Ground-state bootstrap of a Kerr oscillator with three-photon driving

A bosonic mode a has, with no cut-off on the number of quanta,
  H = a†²a² − 2a†a − 0.25(a†³ + a³).
Bound its lowest eigenvalue E₀ on both sides.

Bounds, including derived ones, are rounded outwards (lower ones down, upper ones up). Widths, growth factors and percentages come from the printed numbers, and keep two significant digits.

H conserves a†a modulo 3. Means are taken in a ground state, averaged over all phase rotations that fix H and complex conjugation, so they are real. The equation of motion is
  [a, H] = 2a†a² − 0.75a†² − 2a
For y(m, n) = ⟨a†ᵐaⁿ⟩, stationarity is the recursion
  2(m − n) y(m + 1, n + 1) + 0.75n y(m + 2, n − 1) − 0.75m y(m − 1, n + 2) + (m − n)(m + n − 3) y(m, n) + 0.75n(n − 1) y(m + 1, n − 2) − 0.75m(m − 1) y(m − 2, n + 1) + 0.25n(n − 2)(n − 1) y(m, n − 3) − 0.25m(m − 2)(m − 1) y(m − 3, n) = 0
Some of its first cases, as ⟨[O, H]⟩ = 0, are
  O = a³: 6⟨a†a⁴⟩ − 2.25⟨a†²a²⟩ − 4.5⟨a†a⟩ − 1.5 = 0
  O = a†a⁴: 6⟨a†²a⁵⟩ + 0.75⟨a⁶⟩ − 3⟨a†³a³⟩ + 6⟨a†a⁴⟩ − 9⟨a†²a²⟩ − 6⟨a†a⟩ = 0
No operator lowers the ground energy, so ⟨O†[H, O]⟩ ≥ 0:
  O = a: −2⟨a†²a²⟩ + 0.75⟨a³⟩ + 2⟨a†a⟩ ≥ 0
  O = a†: 2⟨a†²a²⟩ − 0.75⟨a³⟩ + 2⟨a†a⟩ − 2 ≥ 0
  O = a†a: 2.25⟨a³⟩ ≥ 0
  O = a²: −4⟨a†³a³⟩ + 1.5⟨a†a⁴⟩ + 2⟨a†²a²⟩ + 1.5⟨a³⟩ ≥ 0
  O = a†²: 4⟨a†³a³⟩ − 1.5⟨a†a⁴⟩ + 22⟨a†²a²⟩ − 4.5⟨a³⟩ + 16⟨a†a⟩ − 4 ≥ 0

For a short certificate, H equals −3.3 + Σ v†Gv, where the positive pivots of G's Gaussian elimination show that it is a sum of squares:
  v = (a†a, 1), G = [0.7, −1.455; −1.455, 3.09], pivots ≈ 0.70, 0.066
    v†Gv = 0.7a†²a² − 2.21a†a + 3.09
  v = (a², a†), G = [0.3, −0.25; −0.25, 0.21], pivots ≈ 0.30, 0.0017
    v†Gv = 0.3a†²a² − 0.25(a†³ + a³) + 0.21a†a + 0.21
So E₀ ≥ −3.3. With squares only, the optimum has ⟨(a†a − 2)(a†a − 3)⟩ = −0.063, which no whole number of quanta allows. Imposing (a†a − 1)(a†a − 2) ≥ 0, (a†a − 2)(a†a − 3) ≥ 0 and (a†a − 3)(a†a − 4) ≥ 0, chosen near the mean number of quanta that diagonalization gives, closes 0.46% of its distance from the best upper bound found below.

By themselves, squares O†O with O above degree 2 add nothing, since their leading terms can't cancel. They count in the rows that impose both ⟨O†O⟩ ≥ 0 and ⟨O†[H, O]⟩ ≥ 0, which do not use the products. The table has the least and greatest ⟨H⟩ that the constraints allow, for all O up to a degree, from exactly checked semidefinite duals. The width between them is relative to 0.646, the best upper bound's gain over the best coherent state, whose energy is about −1.671.

constraints | free moments | lower | upper | width | seconds
squares only | 3 | −3.2290 | none | — | 0.02
squares and such products | 3 | −3.2248 | none | — | 0.03
both, degree 2 | 4 | −3.229 | −0.587 | 4.1 | 0.06
both, degree 3 | 6 | −2.593 | −1.071 | 2.4 | 0.06
both, degree 4 | 8 | −2.3174499 | −1.847 | 0.73 | 0.09
both, degree 5 | 9 | −2.317448191 | −2.3174393 | 1.4×10⁻⁵ | 0.1
both, degree 6 | 11 | −2.317448189 | −2.317448167 | 3.4×10⁻⁸ | 0.2

A trial state with 70 oscillator states gives E₀ ≤ −2.317448188. With constraints left out at degree 5, and a looser tolerance that alone can cost up to 7×10⁻⁹, each bound's distance from the opposite end of the best interval, [−2.317448189, −2.317448188], grows by the factor in brackets:

restriction | lower | upper
O above degree 2 only annihilates | −2.671 (×1.2×10⁸) | −1.301 (×1.1×10⁵)
O above degree 2 has at most one creation operator | −2.317502 (×18000) | −2.117 (×23000)
⟨O†[H, O]⟩ ≥ 0 only to degree 4, stationarity kept | −2.317448195 (×2.3) | −2.3159 (×170)
⟨O†O⟩ only to degree 4 | −2.317448247 (×20) | −2.269 (×5500)

With ⟨H⟩ at most the trial state's energy, the constraints bound other means, beside uncertified values.

mean of | certified at degree 5 | an optimum with squares only
a†a | [2.08040, 2.08041] | 2.07
a†²a² | [2.48829, 2.48830] | 2.21

The best coherent state, rounded to a = 1.2, gives E₀ ≤ −1.670. On the Fock states |2⟩, |5⟩, |8⟩,
  H = [−2, −0.5√15, 0; −0.5√15, 10, −√21; 0, −√21, 40],
and the vector (1, 0.16, 0.02) gives E₀ ≤ −2.31676. The ratio ⟨a†²a²⟩/⟨a†a⟩² is in [0.5749, 0.5750], so the number distribution is narrower than Poisson's.